Temple's inequality by Wick ordering in two dimensions

(a) A particle in two dimensions has H = −∇² + V with V = x⁴/10 − x²y²/5 + y⁴/5 + xy²/2 + x² + y² (ħ²/2m = 1). E₀ is its lowest energy. Enclose E₀ from the mean and variance of H in a Gaussian.
(b) As in (a), with V = x⁴/4 − x²y²/5 + y⁴/5 + xy²/2 + x² + y².
(c) As in (a), with V = x⁴/2 − x²y²/5 + y⁴/5 + xy²/2 + x² + y².

Bounds are rounded outwards (lower ones down, upper ones up), and energy variances are rounded up. Gaps and percentages come from the rounded numbers as printed.

(a) The ground state is unchanged by every reversal of coordinates that keeps V; let E₁ be the next such level. With V₀ = 121x²/144 + 49y²/144,
  V − V₀ = (1/10)(x² − 5y²/4 − 5/144)² + (7/160)(y² + 40x/21 − 5/28)² + (1/20)(xy + 10y/3)² + (1/126)(x + 15/8)² + y²/9 − 305/10368
V₀'s first such excited state is the one that grows as x times its Gaussian, at 11/12 + 7/12 + 11/6 = 10/3, so E₁ ≥ 10/3 − 305/10368 > 33/10 = ρ. If E₁ ≥ ρ, then (H − E₀)(H − ρ) ≥ 0, so a state of mean energy η < ρ and variance σ² gives Temple's bounds η − σ²/(ρ − η) ≤ E₀ ≤ η.

If a Gaussian φ² gives x the variance α, the Wick powers :x²: = x² − α, :x³: = x³ − 3αx and :x⁴: = x⁴ − 6αx² + 3α² are orthogonal, with ⟨(:xⁿ:)²⟩ = n!αⁿ. Mixed powers are their products. In them, the constant term of Hφ/φ is η and the rest gives σ².

Take φ = e^(−x²/2 − y²/2), with variances (1/2, 1/2). Then
  Hφ/φ = x⁴/10 − x²y²/5 + y⁴/5 + xy²/2 + 2
    = (1/10):x⁴: − (1/5):x²y²: + (1/5):y⁴: + (1/2):xy²: + (1/5):x²: + (1/2):y²: + (1/4):x: + 87/40
  σ² = (1/10)²(3/2) + (1/5)²(1/4) + (1/5)²(3/2) + (1/2)²(1/4) + (1/5)²(1/2) + (1/2)²(1/2) + (1/4)²(1/2) ≤ 0.324
with 39% of that from :y²:. So η = 87/40 and E₀ ≥ 87/40 − 0.324/(33/10 − 87/40) = 1887/1000 = 1.887.

Take φ = e^(−3x²/5 − 3y²/5), with variances (5/12, 5/12). Then
  Hφ/φ = x⁴/10 − x²y²/5 + y⁴/5 + xy²/2 − 11x²/25 − 11y²/25 + 12/5
    = (1/10):x⁴: − (1/5):x²y²: + (1/5):y⁴: + (1/2):xy²: − (41/150):x²: − (7/300):y²: + (5/24):x: + 3103/1440
  σ² = (1/10)²(625/864) + (1/5)²(625/5184) + (1/5)²(625/864) + (1/2)²(125/864) + (41/150)²(25/72) + (7/300)²(25/72) + (5/24)²(5/12) ≤ 0.122
with 30% of that from :xy²:. So η = 3103/1440 and E₀ ≥ 3103/1440 − 0.122/(33/10 − 3103/1440) > 2.048.

So 2.048 ≤ E₀ ≤ 2.155, a gap of 5.0% of the zero-point energy. Numerically (uncertified) E₀ ≈ 2.1282. On the same scale the lower bounds 1.887 and 2.048 miss it by 11% and 3.8%, and the upper bounds 2.175 and 2.155 by 2.2% and 1.3%.

(b) With V₀ = 36x²/25 + 9y²/25,
  V − V₀ = (1/4)(x² − 4y²/5 − 27/25)² + (1/25)(y² + 5x/4 − 21/40)² + (1/5)(xy + y)² + (3/80)(x + 7/10)² + y²/20 − 321/1000
V₀'s first such excited state is the one that grows as x times its Gaussian, at 6/5 + 3/5 + 12/5 = 21/5, so E₁ ≥ 21/5 − 321/1000 > 19/5 = ρ.

Take φ = e^(−x²/2 − y²/2), with variances (1/2, 1/2). Then
  Hφ/φ = x⁴/4 − x²y²/5 + y⁴/5 + xy²/2 + 2
    = (1/4):x⁴: − (1/5):x²y²: + (1/5):y⁴: + (1/2):xy²: + (13/20):x²: + (1/2):y²: + (1/4):x: + 183/80
  σ² = (1/4)²(3/2) + (1/5)²(1/4) + (1/5)²(3/2) + (1/2)²(1/4) + (13/20)²(1/2) + (1/2)²(1/2) + (1/4)²(1/2) ≤ 0.594
with 36% of that from :x²:. So η = 183/80 and E₀ ≥ 183/80 − 0.594/(19/5 − 183/80) = 8337/4400 > 1.894.

Take φ = e^(−5x²/8 − 5y²/8), with variances (2/5, 2/5). Then
  Hφ/φ = x⁴/4 − x²y²/5 + y⁴/5 + xy²/2 − 9x²/16 − 9y²/16 + 5/2
    = (1/4):x⁴: − (1/5):x²y²: + (1/5):y⁴: + (1/2):xy²: − (17/400):x²: − (13/80):y²: + (1/5):x: + 1117/500
  σ² = (1/4)²(384/625) + (1/5)²(64/625) + (1/5)²(384/625) + (1/2)²(16/125) + (17/400)²(8/25) + (13/80)²(8/25) + (1/5)²(2/5) ≤ 0.125
with 31% of that from :x⁴:. So η = 1117/500 and E₀ ≥ 1117/500 − 0.125/(19/5 − 1117/500) > 2.154.

So 2.154 ≤ E₀ ≤ 2.234, a gap of 3.6% of the zero-point energy. Numerically (uncertified) E₀ ≈ 2.2127. On the same scale the lower bounds 1.894 and 2.154 miss it by 14% and 2.7%, and the upper bounds 2.288 and 2.234 by 3.4% and 0.96%.

(c) With V₀ = 16x²/9 + 4y²/9,
  V − V₀ = (1/2)(x² − 8y²/15 − 7/9)² + (13/225)(y² − 55/78)² + (1/3)(xy + 3y/4)² + 5y²/144 − 155/468
V₀'s first such excited state is the one that grows as x times its Gaussian, at 4/3 + 2/3 + 8/3 = 14/3, so E₁ ≥ 14/3 − 155/468 > 43/10 = ρ.

Take φ = e^(−3x²/4 − 3y²/4), with variances (1/3, 1/3). Then
  Hφ/φ = x⁴/2 − x²y²/5 + y⁴/5 + xy²/2 − 5x²/4 − 5y²/4 + 3
    = (1/2):x⁴: − (1/5):x²y²: + (1/5):y⁴: + (1/2):xy²: − (19/60):x²: − (11/12):y²: + (1/6):x: + 107/45
  σ² = (1/2)²(8/27) + (1/5)²(4/81) + (1/5)²(8/27) + (1/2)²(2/27) + (19/60)²(2/9) + (11/12)²(2/9) + (1/6)²(1/3) ≤ 0.325
with 57% of that from :y²:. So η = 107/45 and E₀ ≥ 107/45 − 0.325/(43/10 − 107/45) = 68779/31140 > 2.208.

Take φ = e^(−3x²/4 − 7y²/12), with variances (1/3, 3/7). Then
  Hφ/φ = x⁴/2 − x²y²/5 + y⁴/5 + xy²/2 − 5x²/4 − 13y²/36 + 8/3
    = (1/2):x⁴: − (1/5):x²y²: + (1/5):y⁴: + (1/2):xy²: − (47/140):x²: + (109/1260):y²: + (3/14):x: + 689/294
  σ² = (1/2)²(8/27) + (1/5)²(4/49) + (1/5)²(1944/2401) + (1/2)²(6/49) + (47/140)²(2/9) + (109/1260)²(18/49) + (3/14)²(1/3) ≤ 0.184
with 40% of that from :x⁴:. So η = 689/294 and E₀ ≥ 689/294 − 0.184/(43/10 − 689/294) > 2.249.

So 2.249 ≤ E₀ ≤ 2.344, a gap of 4.1% of the zero-point energy. Numerically (uncertified) E₀ ≈ 2.3196. On the same scale the lower bounds 2.208 and 2.249 miss it by 4.8% and 3.0%, and the upper bounds 2.378 and 2.344 by 2.5% and 1.1%.